The vorticity at which a superconducting disc nucleates in a non-uniform field

The linearized Ginzburg–Landau operator H = (−i∇ − A)² acts on the continuum disc r < 1, with ∂ψ/∂r = 0 at r = 1. The field is B = 8 − 4r², plus a line of 0.5 flux quanta at the centre, where ψ vanishes, so A_φ = 0.5/r + 4r − r³. Which angular factor e^(imφ) has the lowest level E, and what is E?

Bounds, including those on the potential, are rounded outwards (lower ones down, upper ones up). Gaps come from the printed numbers.

The enclosed flux is Φ = 0.5 + 4r² − r⁴ quanta, and sector m has the potential (m − Φ)²/r². Since 0.5 ≤ Φ ≤ 3.5, any m < 0 or m > 4 has a higher potential everywhere than the nearer of those two, and can't be lowest. Put x = r² and write the radial function as r^|m − 0.5| f(x). For f > 0 obeying the boundary conditions, a sector's lowest level lies within the range of Hf/f (Barta). When its numerator and denominator are expanded in x^j(1 − x)^(n − j), with n the larger degree, Hf/f is a weighted mean of the ratios of their coefficients. Numerical solutions suggest separating the sectors at 3.4.

The potential alone exceeds 7.7 for m = 0.

m = 2: Hf = −4x f″ − 10f′ − (12 − 19x + 8x² − x³)f, with f′(1) = −(3/4)f(1).
  f = 12 − 16x + 12x² − 5x³ + x⁴, f′ = −16 + 24x − 15x² + 4x³,
  Hf/f = (16 + 84x − 274x² + 340x³ − 219x⁴ + 71x⁵ − 13x⁶ + x⁷)/(12 − 16x + 12x² − 5x³ + x⁴).
The ratios are 16/12 ≈ 1.33, 196/68 ≈ 2.88, 566/168 ≈ 3.37, 790/235 ≈ 3.36, 641/201 ≈ 3.19, 310/105 ≈ 2.95, 78/31 ≈ 2.52, 6/4 ≈ 1.50, all below 3.4.

m = 1: Hf = −4x f″ − 6f′ − (4 − 17x + 8x² − x³)f, with f′(1) = −(1/4)f(1).
  f = 17 − 21x + 19x² − 9x³ + 2x⁴, f′ = −21 + 38x − 27x² + 8x³,
  Hf/f = (58 − 7x − 191x² + 400x³ − 334x⁴ + 125x⁵ − 25x⁶ + 2x⁷)/(17 − 21x + 19x² − 9x³ + 2x⁴).
The ratios are 58/17 ≈ 3.41, 399/98 ≈ 4.07, 985/250 ≈ 3.94, 1370/366 ≈ 3.74, 1246/331 ≈ 3.76, 726/184 ≈ 3.95, 232/58 ≈ 4.00, 28/8 ≈ 3.50, all above 3.4.

m = 3: Hf = −4x f″ − 14f′ − (20 − 21x + 8x² − x³)f, with f′(1) = −(5/4)f(1).
  f = 34 − 57x + 55x² − 36x³ + 15x⁴ − 3x⁵, f′ = −57 + 110x − 108x² + 60x³ − 15x⁴,
  Hf/f = (118 − 126x − 193x² + 805x³ − 1103x⁴ + 718x⁵ − 219x⁶ + 39x⁷ − 3x⁸)/(34 − 57x + 55x² − 36x³ + 15x⁴ − 3x⁵).
The ratios are 118/34 ≈ 3.47, 818/215 ≈ 3.80, 2229/608 ≈ 3.67, 3609/1001 ≈ 3.61, 3877/1045 ≈ 3.71, 2694/706 ≈ 3.82, 1130/301 ≈ 3.75, 272/74 ≈ 3.68, 36/8 ≈ 4.50, all above 3.4.

m = 4: Hf = −4x f″ − 18f′ − (28 − 23x + 8x² − x³)f, with f′(1) = −(7/4)f(1).
  f = 24 − 44x + 39x² − 19x³ + 4x⁴, f′ = −44 + 78x − 57x² + 16x³,
  Hf/f = (120 + 68x − 814x² + 1325x³ − 905x⁴ + 283x⁵ − 51x⁶ + 4x⁷)/(24 − 44x + 39x² − 19x³ + 4x⁴).
The ratios are 120/24 ≈ 5.00, 908/124 ≈ 7.32, 2114/279 ≈ 7.58, 2475/356 ≈ 6.95, 1815/278 ≈ 6.53, 918/132 ≈ 6.95, 278/35 ≈ 7.94, 30/4 ≈ 7.50, all above 3.4.

So the ground state has m = 2. Polynomials fitted to flatten Hf/f about the numerical energies, checked exactly, for it and for m = 1, which lies about 1.09 higher:
degree | E ≥ | E ≤ | m = 1 level ≥ | ≤ | E's gap/splitting | seconds
3 | 1.7 | 3.5 | 3.1 | 4.3 | 1.7 | 0.01
4 | 2.55 | 2.86 | 3.69 | 3.90 | 0.28 | 0.02
6 | 2.7130 | 2.7188 | 3.8003 | 3.8044 | 0.0053 | 0.02
8 | 2.715887 | 2.715954 | 3.802395 | 3.802444 | 6.1e-5 | 0.03
11 | 2.715920873 | 2.715920917 | 3.802419356 | 3.802419389 | 4.0e-8 | 0.05

The candidate sectors' lowest levels are about 10.801 (m = 0), 3.802 (m = 1), 2.716 (m = 2), 3.842 (m = 3) and 7.229 (m = 4). The commutator bound H ≥ B would claim 4, which is false here: it omits a boundary term.

The lowest sector as B is scaled, with the flux line fixed:
factor | m | lower | upper
0.3 | 1 | 0.8852 | 0.8853
0.55 | 1 | 1.3196 | 1.3197
0.85 | 2 | 2.3948 | 2.3949
1 | 2 | 2.7159 | 2.7160
1.1 | 2 | 3.0764 | 3.0765